Quantum Max Cut on a ring of 12 with third-neighbour bonds

On 12 qubits, hᵢⱼ = (1 − SWAPᵢⱼ)/2 projects on a singlet. Bound the top eigenvalue λ of Σ hᵢⱼ over the 24 edges 1–2, 1–4, 1–10, 1–12, 2–3, 2–5, 2–11, 3–4, 3–6, 3–12, 4–5, 4–7, 5–6, 5–8, 6–7, 6–9, 7–8, 7–10, 8–9, 8–11, 9–10, 9–12, 10–11, 11–12.

Bounds are rounded outwards (lower ones down, upper ones up). Percentages come from the printed bounds, and the share of λ that the cut achieves is rounded down.

Any state's score bounds λ from below. A maximum cut, {1,3,5,7,9,11} | {2,4,6,8,10,12}, takes every edge, and scores 24/2 as a product state. Singlets on the matching 1–10, 2–11, 3–12, 4–7, 5–8, 6–9 leave 1/4 on the other edges, and score 6 + 18/4 = 10.5.

From above, a star of d edges has Σh ≤ (d+1)/2, so the positive parts of 2⟨h⟩ − 1 form a fractional matching. Its dual, yᵢ + yⱼ ≥ 1 with y = 1 on {1,3,5,7,9,11} (0 elsewhere), gives λ ≤ (24 + 6)/2 = 15.

Squares of Hermitian operators are nonnegative, and expand by h² = h and {hᵢⱼ, hᵢₖ} = (hᵢⱼ + hᵢₖ − hⱼₖ)/2. Images are under the 24 symmetries generated by (1 2)(3 12)(4 11)(5 10)(6 9)(7 8) and (1 12 11 10 9 8 7 6 5 4 3 2).
  (5 − 2(h₁,₂ + h₁,₄ + h₁,₁₀ + h₁,₁₂))² = 25 − 10(h₁,₂ + h₁,₄ + h₁,₁₀ + h₁,₁₂) − 2(h₂,₄ + h₂,₁₀ + h₂,₁₂ + h₄,₁₀ + h₄,₁₂ + h₁₀,₁₂), weight 1, 12 images
The weighted sum is ≥ 0, with constant 12×25 = 300. Dropping non-edges, each coefficient of −h should reach 20:
  12 edges like 1–2: 2×10 = 20
  12 edges like 1–4: 2×10 = 20
So λ ≤ 300/20 = 15.

Diagonalization certifies 14.6057 ≤ λ ≤ 14.6058. Measured from the lower end, the stars are 2.7% off and these squares 2.7%. At level k of a hierarchy, a semidefinite program finds the best sum of squares of degree-k polynomials in Paulis or swaps:
  Pauli level 1 (6 moments): λ ≤ 24.0001, 64% off
  swap level 1 (90 moments): λ ≤ 14.6944, 0.61% off
  Pauli level 2 (90 moments, 0.1 s): λ ≤ 14.6587, 0.36% off

Uncertified ⟨h⟩ at swap level 1 (in brackets, the top eigenstate), for one edge of each symmetry class: 0.62 (0.61) on 1–2, 0.61 (0.60) on 1–4.

Total spin 6 scores 0. For each lower total spin S, the top eigenvalue, and its bound from swap level 1 with ⟨hS²⟩ = S(S+1)⟨h⟩ imposed:
  S = 5, irrep [11,1], dimension 12 − 1 = 11: 4; bound 4.001
  S = 4, irrep [10,2], dimension 66 − 12 = 54: 7.472; bound 7.629
  S = 3, irrep [9,3], dimension 220 − 66 = 154: 10.303; bound 10.496
  S = 2, irrep [8,4], dimension 495 − 220 = 275: 12.445; bound 12.596
  S = 1, irrep [7,5], dimension 792 − 495 = 297: 13.885; bound 13.995
  S = 0, irrep [6,6], dimension 924 − 792 = 132: 14.606; bound 14.695
Only S = 0 has a bound reaching λ.

By the printed squares alone, the cut achieves 12/15 ≥ 80.0% of λ.